The magnetization curve of the spin-3/2 Heisenberg sawtooth chain

Each cell n ∈ ℤ has spins aₙ and bₙ of length 3/2 (ħ = 1), and

H = H₀ − h Sᶻ_total, with H₀ = Σₙ [aₙ·bₙ + bₙ·aₙ₊₁ + 0.5 aₙ·aₙ₊₁].

Bound M, the ground state's Sᶻ per cell, for h ≥ 0.

Bounds on energies, M and h are rounded outwards (lower ones down, upper ones up). Widths come from the printed bounds.

Let e(h) be the ground-state energy per cell. At h = 6, the translates of

K = a₁·b₁ + b₁·a₂ + 0.5 a₁·a₂ − 3 aᶻ₁ − 3 aᶻ₂ − 6 bᶻ₁

add up to H. The lowest sectors of K begin at −10.875 for total Sᶻ = 3/2 (10 states), −11.875 for 5/2 (6), −12.375 for 7/2 (3) and −12.375 for 9/2 (1). So e(6) ≥ −12.375.

Below, L ≤ e comes in the same way from clusters of up to six spins, with optimized weights. A matrix-product state with ⟨H₀⟩ ≤ ε and magnetization m (both rounded safely) gives e ≤ U = ε − hm, rounded up. Reversing all spins shows that M ≥ 0 for h > 0. A ground state at h is a trial state at h′, so (h′ − h)M ≤ U(h) − L(h′), and the best h′ on each side gives the last column. A cluster certificate proves M = 3 for h > 6.001.

h | ε | m | U | L | proved M
0 | −4.7938 | 0 | −4.7938 | −4.844 | within ±0.17
0.5 | −4.7643 | 0.1127 | −4.8206 | −4.878 | 0 to 0.34
1 | −4.6308 | 0.2854 | −4.9162 | −4.989 | 0.07 to 0.57
1.5 | −4.3288 | 0.5266 | −5.1187 | −5.198 | 0.25 to 0.79
2 | −3.9156 | 0.7631 | −5.4418 | −5.513 | 0.48 to 1.03
2.5 | −3.3819 | 1 | −5.8819 | −5.953 | 0.73 to 1.26
3 | −2.7147 | 1.2412 | −6.4383 | −6.508 | 0.97 to 1.47
3.5 | −1.8816 | 1.5 | −7.1316 | −7.173 | 1.24 to 1.72
4 | −0.905 | 1.7565 | −7.931 | −7.988 | 1.51 to 1.95
4.5 | 0.1214 | 2 | −8.8786 | −8.904 | 1.78 to 2.16
5 | 1.5797 | 2.2994 | −9.9173 | −9.957 | 2.02 to 2.45
5.5 | 2.6251 | 2.5 | −11.1249 | −11.138 | 2.33 to 2.51
6 | 2.62501 | 2.5 | −12.37499 | −12.375 | 2.47 to 3
6.5 | 5.625 | 3 | −13.875 | −13.875 | 3

The trial energy 2.62501 − 2.5h exceeds L(5.5) by at most 0.0131 and L(6) by at most 0.00001, so 2.5 − 0.0131/(h − 5.5) ≤ M ≤ 2.5 + 0.00001/(6 − h) in between. For 5.625 ≤ h ≤ 5.875, this keeps M within 2.39 to 2.51, where 5/2 is 5/6 of saturation. The trial state at h = 6 has, averaged over n, ⟨aᶻₙ⟩ = 1.167, ⟨bᶻₙ⟩ = 1.333, ⟨aₙ·bₙ⟩ = 1.000, ⟨bₙ·aₙ₊₁⟩ = 1.000 and ⟨aₙ·aₙ₊₁⟩ = 1.250.

At h = 5.5, the rows 5 and 6 give (−9.957 + 11.1249)/0.5 ≤ M ≤ (−11.1249 + 12.375)/0.5. That interval depends on the cluster (a run of sites in the order a₁, b₁, a₂, …) as follows.

best of up to three clusters of each length, by the sum of both L | L(5) | L(6) | M(5.5) | width, as a part of saturation | time
a₁b₁a₂ | −10.055 | −12.375 | 2.13 to 2.51 | 13% | 0.07 s
a₁…b₂ | −9.987 | −12.37501 | 2.27 to 2.51 | 8.0% | 0.2 s
a₁…a₃ | −9.963 | −12.37501 | 2.32 to 2.51 | 6.3% | 0.2 s
first table (up to 6 spins) | −9.957 | −12.375 | 2.33 to 2.51 | 6.0% | 1 s

The rounded table can't prove an exactly flat plateau, but it limits how wide one can be. A state of magnetization M has ⟨H₀⟩ ≥ L + hM for every row of the first table. To be a ground state it must lie at or below every trial energy, which is possible only between the fields listed here for chosen values of M.

M | ⟨H₀⟩ ≥ | lowest h | highest h
0 | −4.844 | 0 | (−4.7643 + 4.844)/0.1127 ≤ 0.71
1 | −3.453 | (−3.453 + 3.9156)/(1 − 0.7631) ≥ 1.95 | (−2.7147 + 3.453)/(1.2412 − 1) ≤ 3.07
2 | 0.096 | (0.096 + 0.905)/(2 − 1.7565) ≥ 4.11 | (1.5797 − 0.096)/(2.2994 − 2) ≤ 4.96
5/2 | 2.625 | (2.625 − 1.5797)/(2.5 − 2.2994) ≥ 5.21 | (5.625 − 2.625)/(3 − 2.5) ≤ 6.00